Foreseeing from small pieces where a 2-RDM bound needs help: 8 electrons in 7 orbitals of the formamidinium ion with its C–N3 bond stretched to 3.40 Å

The formamidinium ion (CH₅N₂⁺, SMILES NC=[NH2+], with its heavy atoms numbered from the left), with its C–N3 bond stretched from 1.30 to 3.40 Å. Bond lengths in Å: N1–C 1.30; C–H6 1.09. We keep 8 electrons in 7 localized RHF/cc-pVDZ orbitals, and freeze the other 16. Filled in the mean field: 1 = σ(C–H6), 2 = π(N1–C), 3 = σ(C–N3), 4 = p(N3). Empty: 5 = σ*(C–N3), 6 = π*(N1–C), 7 = σ*(C–H6).

H = Σ h_pq E_pq + ½ Σ (pq|rs)(E_pq E_rs − δ_qr E_ps), where E_pq = a_p†a_q + b_p†b_q, and a and b annihilate up and down electrons. Our bounds are for this finite model, defined by these rounded integrals, with h_pq = h_qp, (pq|rs) = (qp|rs) = (rs|pq) and all others zero. Repulsion integrals under 8 were replaced by their mean field. All energies are in millihartree.
h11 = −3233, h22 = −2755, h33 = −2949, h44 = −2424, h55 = −2637, h66 = −2768, h77 = −2347, h13 = −200, h15 = 23, h17 = −287, h24 = −1, h26 = 225, h35 = −162, h37 = −83, h57 = 27
(11|11) = 676, (11|22) = 329, (11|33) = 373, (11|44) = 152, (11|55) = 237, (11|66) = 452, (11|77) = 627, (22|22) = 557, (22|33) = 299, (22|44) = 128, (22|55) = 196, (22|66) = 464, (22|77) = 325, (33|33) = 482, (33|44) = 259, (33|55) = 353, (33|66) = 417, (33|77) = 376, (44|44) = 680, (44|55) = 531, (44|66) = 145, (44|77) = 137, (55|55) = 552, (55|66) = 243, (55|77) = 225, (66|66) = 547, (66|77) = 447, (77|77) = 639
(12|12) = 8, (13|13) = 29, (15|15) = 27, (16|16) = 31, (17|17) = 149, (23|23) = 11, (26|26) = 120, (35|35) = 138, (36|36) = 47, (37|37) = 22, (45|45) = 29, (56|56) = 10, (57|57) = 10, (67|67) = 24
(11|13) = 75, (11|15) = −69, (11|26) = −85, (11|35) = 97, (11|37) = 35, (22|13) = 9, (22|15) = −35, (22|17) = 60, (22|26) = 89, (22|35) = 82, (22|57) = −21, (33|13) = 21, (33|17) = 83, (33|26) = −78, (33|35) = 101, (33|37) = 13, (33|57) = −11, (44|13) = −36, (44|15) = 72, (44|17) = 11, (44|26) = −12, (44|35) = −159, (55|13) = −26, (55|15) = 56, (55|17) = 36, (55|26) = −32, (55|35) = −105, (66|13) = 39, (66|15) = −43, (66|17) = 102, (66|26) = −43, (66|35) = 130, (66|37) = 21, (66|57) = −19, (77|13) = 65, (77|15) = −66, (77|17) = −16, (77|26) = −83, (77|35) = 109, (77|37) = 29
(12|16) = −15, (12|36) = −9, (12|67) = −11, (13|15) = −8, (13|26) = −17, (13|35) = 27, (13|37) = 21, (13|57) = 8, (15|35) = −42, (16|23) = −9, (16|27) = −11, (16|36) = 22, (16|67) = 24, (17|26) = −28, (17|35) = 37, (17|37) = 13, (17|57) = −23, (23|36) = −21, (23|56) = −9, (23|67) = −8, (25|36) = −8, (26|35) = −32, (26|37) = −12, (27|67) = −11, (34|45) = −14, (35|57) = −9, (36|56) = 20, (36|67) = 20, (37|57) = 9

We want to raise a lower bound on the energy E of the lowest singlet. In a large molecule, trying every condition would be too slow. Can small pieces of it, as in the method of increments, tell us which to add? The variational 2-RDM (two-electron reduced density matrix) lower bound, or bootstrap, is a semidefinite program. Its unknowns are the one- and two-body moments (expectation values), and it minimizes ⟨H⟩ under conditions that the true state meets. The moments that it finds, the minimizer, need not be those of any state. They can be taken real, and averaged over spin rotations and the changes of orbitals' signs that leave H unchanged. We start with the sum rules ⟨N⟩ = 8, ⟨E_pq N⟩ = 8⟨E_pq⟩ and ⟨S²⟩ = 0, and with ⟨O†O⟩ ≥ 0 for every O that removes two electrons (the P condition), adds two (Q) or moves one (G). At each step we try several further conditions, and keep the cheapest that gains at least nine tenths as much as the best.

For orbital 1, say, n1 = E11, m1 = 2 − n1, S1 is its spin, and z1, s1 and d1 project on zero, single and double occupation. A configuration lists the number of electrons in each orbital. The upper bound comes from a truncated configuration-interaction (CI) trial state, here CISDT (up to three electrons moved from 2222000), at −14356.326. Its main configurations, with their weights rounded down, are 2222000 81.3%, 2202200 5.8%, 2212100 4.2%, 1212200 1.7%, 2022020 1.6%, 2220200 1.4%. We build several such states with the help of full CI, which is affordable here, and pick one with a small error. Full CI also guides the search, by showing how much is left to gain. Numbers are computed in floating point unless they are called proved. Proved bounds are rounded outwards. Unproved energies and gains can be off by 1 in their last digit, as we round them so that they add up. Working uses the printed numbers, an expectation value given without working uses the unrounded moments, and a 0 may be a small number rounded.

We group each empty orbital with the filled one with which it has the largest exchange integral (pq|pq), which gives {1,7}, {2,6}, {3,5} and {4}. A piece is a few of these groups, with the other orbitals frozen at their mean-field occupations. P, Q and G are exact for two electrons or two holes, so the error starts with pairs of groups. We compare them with the lowest singlet of each such piece that has two to four empty orbitals.
piece | filled orbitals | largest integral that excites both | gap
{1,2,6,7} | σ(C–H6) and π(N1–C) | (17|26) = −28 | 1.650
{1,3,5,7} | σ(C–H6) and σ(C–N3) | (15|35) = −42 | 0.608
{2,3,5,6} | π(N1–C) and σ(C–N3) | (26|35) = −32 | 4.510
If these errors simply added, the whole bound's would be 6.768.

Step 1. P, Q and G give −14397.741, which leaves a gap of 41.415. We show a few of the moments, rounded, in units of 10⁻³. We mostly pick ones that differ a lot from the trial state's, or that a test below depends on.
moment | meaning | trial state | minimizer
m4 | holes in p(N3) | 29 | 422
n5 | electrons in σ*(C–N3) | 249 | 659
z2 | π(N1–C) empty | 18 | 32
m2n6 | holes in π(N1–C) times electrons in π*(N1–C) | 91 | 167
m3m4 | holes in σ(C–N3) times holes in p(N3) | 0 | 251
E53 | an electron from σ(C–N3) to σ*(C–N3) | −197 | −200
E43² | a pair from σ(C–N3) to p(N3) | 57 | 116
Against the trial state, the minimizer changes the terms of H that move no electrons by +20.83. Among the others, it saves most on moving an electron from σ(C–N3) to σ*(C–N3) (−20.21), then a pair from σ(C–H6) to σ*(C–H6) (−9.93), then a pair from π(N1–C) to π*(N1–C) (−8.55).
With K = n5 + n6 + n7 electrons excited, ⟨K(K − 1)⟩/⟨K⟩ would be 1 for double excitations alone. It is 0.87 in the trial state and 1.42 in the minimizer, whose excitations come in larger bunches.

To find the numbered tests, we scan thousands of simple inequalities at the minimizer, and pick a few that it breaks, favouring short ones with a large estimated gain.

(1) X = n6 − m2, the electrons in π(N1–C) and π*(N1–C) less 2, takes integer values, so X² ≥ X.
⟨X⟩ = ⟨n6 − m2⟩ = 199 − 88 = 111
⟨X²⟩ = ⟨m2 + n6 + 2 z2 + 2 d6 − 2 m2n6⟩ = 88 + 199 + 2(32) + 2(36) − 2(167) = 89
⟨½X(X − 1)⟩ = ½(89) − ½(111) = −11, which is impossible. The trial state gives 2.1.

(2) An orbital that is empty or doubly occupied acts as a spin ½ (Anderson's pseudospin), which adding a pair flips. W = ¼[(n3 − 1)(n4 − 1) + (E34² + E43²)] is a product of the pseudospins of σ(C–N3) and p(N3). It is ¼ or −¾ if neither is singly occupied, and otherwise 0. So W ≤ ¼(1 − s4).
⟨¼(1 − s4) − W⟩ = ⟨¼ m3 + ½ z4 − ¼ m3m4 − ½ E43²⟩ = ¼(309) + ½(44) − ¼(251) − ½(116) = −21.5, which is impossible. The trial state gives 28.1.

Erdahl's T1 condition is ⟨O†O + OO†⟩ ≥ 0 for any sum O of products of three annihilators. The three-body terms cancel. T2 is like T1, but for products of a creator followed by two annihilators. Braces limit O to some orbitals. Doublet or quartet limits O to that spin.
A condition's cost is its number of Lagrange multipliers: one for an equation or inequality, and r(r + 1)/2 for each spin block with r rows, which makes 3724 for P, Q and G. Its gain is the rise in the bound when we add it and solve again. Its gain in its piece is defined in the same way, for the piece made of its own orbitals, with the conditions kept so far that lie there.
condition | cost | gain in its piece | gain
T1 on {1,2,6,7} | 220 | 1.626 | 0.143
T1 on {1,3,5,7} | 220 | 0.566 | 1.331
T1 on {2,3,5,6} | 220 | 4.433 | 5.162
quartet T2 on {1,2,6,7} | 300 | 1.626 | 0.188
quartet T2 on {1,3,5,7} | 300 | 0.566 | 0.872
quartet T2 on {2,3,5,6} | 300 | 4.433 | 0.137
We keep T1 on {2,3,5,6}, and the gap falls to 36.253.

Step 2.
moment | meaning | trial state | minimizer
d7 | σ*(C–H6) doubly occupied | 5 | 13
m4 | holes in p(N3) | 29 | 365
n5 | electrons in σ*(C–N3) | 249 | 592
m3n7 | holes in σ(C–N3) times electrons in σ*(C–H6) | 3 | 36
E53 | an electron from σ(C–N3) to σ*(C–N3) | −197 | −186
⟨K(K − 1)⟩/⟨K⟩ is 1.39, against 0.87 in the trial state.

The negative eigenvalues of the whole T1 matrix, over spin orbitals, add up to −396 in those units, with most weight on products of the orbitals 137 (14%), 167 (11%), 445 (7%) and 236 (6%). Those of T2 add up to −2137, led by 3†45 (6%), 2†17 (2%), 4†36 (2%) and 3†35 (2%).

(3) The spin of σ(C–N3) can couple to σ*(C–H6) only while that holds one electron, and S3·S7 is −¾ in a singlet and ¼ in a triplet. So S3·S7 ≤ ¼ s7.
⟨¼ s7 − S3·S7⟩ = ¼(2) − 3 = −2.5, which is impossible. The trial state gives 1.1.

(4) An odd number of electrons in σ(C–H6), σ(C–N3) and σ*(C–H6) leaves a net spin. With Y = m1 + m3 − n7 − 1 and T = S1 + S3 − S7, Y + 2Tz is odd, so its square is at least 1, and averaging over rotations gives 3Y² + 4T² ≥ 3.
⟨Y²⟩ = ⟨1 − m1 − m3 + 3 n7 + 2 z1 + 2 z3 + 2 d7 + 2 m1m3 − 2 m1n7 − 2 m3n7⟩ = 1000 − 76 − 276 + 3(28) + 2(16) + 2(71) + 2(13) + 2(51) − 2(52) − 2(36) = 858
⟨T²⟩ = ⟨¾ s1 + ¾ s3 + ¾ s7 + 2 S1·S3 − 2 S1·S7 − 2 S3·S7⟩ = ¾(44) + ¾(134) + ¾(2) + 2(−26) − 2(−1) − 2(3) = 79
⟨3Y² + 4T² − 3⟩ = 3(858) + 4(79) − 3000 = −110, which is impossible. The trial state gives 36.

T2′ extends T2 by letting each of its two squares add its own single annihilators, on any of the same orbitals, to O. We can ask that a few orbitals have a positive reduced density matrix, with only the electron numbers and spins that the other orbitals can complete. Its higher moments are new unknowns, shared with any other condition on those orbitals.
condition | cost | gain in its piece | gain
T1 on {1,3,5,7} | 220 | 0.566 | 1.116
quartet T2 on {1,2,6,7} | 300 | 1.626 | 0.293
density matrix of {1,2,6,7} | 902 | 1.650 | 1.846
density matrix of {1,3,5,7} | 902 | 0.608 | 3.975
T1 on {1,2,3,5,6,7} | 2695 | 6.430 | 11.371
T2′ on {2,3,5,6} | 2928 | 0.075 | 1.536
We keep T1 on {1,2,3,5,6,7}, and the gap falls to 24.882.

Step 3.
moment | meaning | trial state | minimizer
m4 | holes in p(N3) | 29 | 290
n5 | electrons in σ*(C–N3) | 249 | 500
m4n5 | holes in p(N3) times electrons in σ*(C–N3) | 57 | 503
E53 | an electron from σ(C–N3) to σ*(C–N3) | −197 | −194
E62² | a pair from π(N1–C) to π*(N1–C) | −249 | −351
⟨K(K − 1)⟩/⟨K⟩ is 1.37, against 0.87 in the trial state.

From here on, if no candidate gains much, we also try T2′ on one or two pieces of three groups, which we pick by an estimate on the whole molecule.
condition | cost | gain in its piece | gain
T1 on {1,2,6,7} | 220 | 1.626 | 0.000
T1 on {1,3,5,7} | 220 | 0.566 | 0.000
T1 on {2,3,4,5,6} | 875 | 0.703 | 0.011
density matrix of {1,3,5,7} | 902 | 0.608 | 0.625
quartet T2 on {1,3,4,5,7} | 1275 | 4.862 | 4.887
T2′ on {2,3,5,6} | 2928 | 0.075 | 1.736
The last addition has cut the gain of T1 on {1,3,5,7} from 1.116 to 0.000. We keep quartet T2 on {1,3,4,5,7}, and the gap falls to 19.995.

Step 4.
moment | meaning | trial state | minimizer
m4 | holes in p(N3) | 29 | 313
n5 | electrons in σ*(C–N3) | 249 | 523
m4n5 | holes in p(N3) times electrons in σ*(C–N3) | 57 | 487
E51 | an electron from σ(C–H6) to σ*(C–N3) | 59 | 78
E53 | an electron from σ(C–N3) to σ*(C–N3) | −197 | −228
Against the trial state, the minimizer changes the terms of H that move no electrons by +28.54. Among the others, it saves most on moving an electron from σ(C–N3) to σ*(C–N3) (−23.52).
⟨K(K − 1)⟩/⟨K⟩ is 1.44, against 0.87 in the trial state.

The negative eigenvalues of T1 add up to −185, led by 355 (8%), 356 (7%), 236 (5%) and 167 (5%). Those of T2 add up to −1216, led by 2†35 (4%), 3†35 (4%), 3†45 (3%) and 5†26 (3%).

condition | cost | gain in its piece | gain
quartet T2 on {1,2,6,7} | 300 | 1.626 | 0.000
quartet T2 on {1,3,5,7} | 300 | 0.566 | 0.000
T1 on {1,2,4,6,7} | 875 | 1.626 | 0.000
quartet T2 on {2,3,4,5,6} | 1275 | 7.559 | 0.356
T2′ on {2,3,5,6} | 2928 | 0.075 | 0.960
T2′ on {1,3,4,5,7} | 10455 | 0.714 | 5.057
We keep T2′ on {1,3,4,5,7}, and the gap falls to 14.938.

Step 5. The unit is now 10⁻⁴.
moment | meaning | trial state | minimizer
m4 | holes in p(N3) | 288 | 2284
n5 | electrons in σ*(C–N3) | 2486 | 4629
n6 | electrons in π*(N1–C) | 591 | 1769
E51 | an electron from σ(C–H6) to σ*(C–N3) | 588 | 733
E53 | an electron from σ(C–N3) to σ*(C–N3) | −1971 | −2206
⟨K(K − 1)⟩/⟨K⟩ is 1.14, against 0.87 in the trial state.

condition | cost | gain in its piece | gain
T1 on {1,2,6,7} | 220 | 1.626 | 0.000
quartet T2 on {1,3,5,7} | 300 | 0.566 | 0.000
T1 on {2,3,4,5,6} | 875 | 0.703 | 0.007
quartet T2 on {1,2,4,6,7} | 1275 | 1.626 | 0.001
T2′ on {2,3,5,6} | 2928 | 0.075 | 0.175
quartet T2 on {1,2,3,5,6,7} | 4095 | 0.524 | 0.393
T2′ on {2,3,4,5,6} | 10455 | 13.953 | 0.438
T2′ on {1,2,3,5,6,7} | 30201 | 1.532 | 2.398
We keep T2′ on {1,2,3,5,6,7}, and the gap falls to 12.540.

In one more step we solve with 8 conditions, but the one that we would keep narrows the gap by under 1%. We stop without it.

At three of the five steps, a condition with the largest gain in its piece also gained most in the whole. But at one of those steps it shared that largest gain with one that did worse in the whole. These five additions cost 44846. Leaving out each addition in turn would lose 0.000, 1.804, 0.000, 0.413 and 2.398. So quartet T2 on {1,3,4,5,7}, for one, could now be dropped. For comparison, P, Q and G would leave 24.444 with all of T1 at a cost of 6958, or 14.982 with all of T2′ at a cost of 74781.

For the conditions that we kept, the Lagrange multipliers write H as a constant plus terms with nonnegative expectation values (a sum-of-squares certificate, too long to print). Rounding them and the trial state, checking in exact arithmetic and rounding the result outwards proves −14368.867 ≤ E ≤ −14356.326.
Evaluating the certificate in the trial state shows where the remaining gap is, rounded so as to add up: 0.246 in P, 2.781 in Q, 2.416 in G, 1.205 in T1 on {1,2,3,5,6,7}, 0.568 in quartet T2 on {1,3,4,5,7}, 1.952 in T2′ on {1,3,4,5,7} and 3.372 in T2′ on {1,2,3,5,6,7}. The other condition has under 0.001. Full CI gives −14363.055, so 6.729 of the gap is the trial state's own error.